CH₃ torsion in methyl vinyl sulfide: the A–E splitting

The CH₃ group of methyl vinyl sulfide (SMILES C=CSC), with the dihedral C–C–S–C near 160°, turns about its C–S bond. In cm⁻¹, on 2π-periodic functions,

H = −5.62 d²/dφ² + V, V = 599(1 − cos 3φ)/2 − 72(1 − cos 6φ)/2.

V was fitted to MP2/def2-TZVP energies along a relaxed scan, and F = 5.62 comes from the reduced moment of inertia; the rounded numbers define H.

H mixes the waves exp(imφ) only within a class of m modulo 3. Let E_A and E_E be the lowest levels for m ≡ 0 and m ≡ 1, and bound δ = E_E − E_A. All claims are about this model, not about experiment.

Bounds, including derived ones, are rounded outwards (lower ones down, upper ones up). Widths, ratios and the difference of two Ritz values come from the printed numbers.

With c = cos 3φ, V = 227.5 − 299.5c + 72c² ≥ 0. The positive function exp(bc) has local energy Hψ/ψ = V + 50.58(bc − b²(1 − c²)). At b = 1.2 that is 154.6648 − 238.804c + 144.8352c², least at c = 0.824, so by Barta's inequality both levels are at least 56.22.

In plane waves the diagonal is 5.62m² + 263.5, and m is coupled to m ± 3 by −149.75 and to m ± 6 by 18. For E_E keep the 5 waves m = −5, −2, 1, 4, 7, whose diagonal entries are 404, 285.98, 269.12, 353.42, 538.88. The lowest eigenvector of this block is about (0.225, 0.589, 0.679, 0.365, 0.090), and gives E_E ≤ 67.10.

Since V ≥ 0 and E_E ≤ 67.1, on the omitted waves H − E_E is at least the diagonal matrix 5.62m² − 67.1, which is 292.58 at m = −8, 494.9 at m = 10, 612.92 at m = −11 and 882.68 at m = 13, and larger beyond. Eliminating them (a Schur complement) therefore takes at most Σₘ H_am H_mb/(5.62m² − 67.1) from the block, as a matrix in a and b. The corners lose 149.75²/292.58 + 18²/612.92 = 77.175 at m = −5 and 149.75²/494.9 + 18²/882.68 = 45.679 at m = 7; the off-diagonal entries beside them lose −9.21 and −5.45, and the diagonal loses 1.11 at m = −2 and 0.655 at m = 4. With 64.56 subtracted from its diagonal, the lowered block has the positive pivots 262.3, 145.0, 67.95, 28.17, 0.23. So E_E ≥ 64.56.

Keeping more waves of least |m| in each class gives:

waves | E_A | E_E | δ | width/final δ | time
1 | ≤ 263.5 | ≤ 269.2 | no bound | – | 1 ms
3 | [11, 84] | [−157, 87] | [−241, 76] | 110000 | 7 ms
5 | [65.41, 66.55] | [64.56, 67.10] | [−2.0, 1.7] | 1300 | 20 ms
7 | [65.9241, 65.9255] | [65.922, 65.936] | [−0.004, 0.012] | 5.7 | 30 ms
9 | [65.92454, 65.92473] | [65.92733, 65.92753] | [0.00260, 0.00299] | 0.14 | 50 ms
11 | [65.9245771, 65.9245794] | [65.9273665, 65.9273735] | [0.0027871, 0.0027964] | 0.0033 | 70 ms
13 | [65.924577420, 65.924577421] | [65.927367587, 65.927367593] | [0.002790166, 0.002790173] | 2.5×10⁻⁶ | 100 ms

With 1 wave the omitted floor, 50.58 at |m| = 3, is not above the rounded upper bound 263.5, so E_A has no Schur bound. Barta's bound misses E_A by 9.7, or 3500 times δ, and the Schur bound overtakes it with 5 waves. The two levels' brackets separate with 9 waves. The difference of two Ritz values is no bound: with 7 waves it is 0.011. For methyl vinyl sulfide the splitting is 83.647 to 83.648 MHz, 0.000496 of the free rotor's value 5.62 cm⁻¹.

Changing one thing at a time:

change | waves | E_A | δ | lower end/0.002790166
CD₃ (F = 3) | 15 | [47.786, 47.787] | [2.255×10⁻⁵, 2.256×10⁻⁵] | 0.00808
CT₃ (F = 2.13) | 19 | [40.090, 40.091] | [8.216×10⁻⁷, 8.218×10⁻⁷] | 0.000294
cos 6φ term dropped | 15 | [83.738, 83.739] | [0.00151751, 0.00151752] | 0.544
coefficient 599 lowered to 510 | 13 | [57.932, 57.933] | [0.007211, 0.007212] | 2.58
coefficient 599 raised to 690 | 13 | [73.362, 73.363] | [0.001121, 0.001122] | 0.402

Without the term in cos 6φ H is Mathieu's operator with q = 599/50.58 ≈ 11.8426. The deep-well formula 303.48·√(2/π)·q^(3/4)·exp(−4√q) gives 0.001625, which is 1.07 times the certified 0.00151751.

Gaps and ratios use the printed bounds unless stated. Intermediate decimals and uncertified values are each rounded from full precision. The final splitting is the row with 13 waves.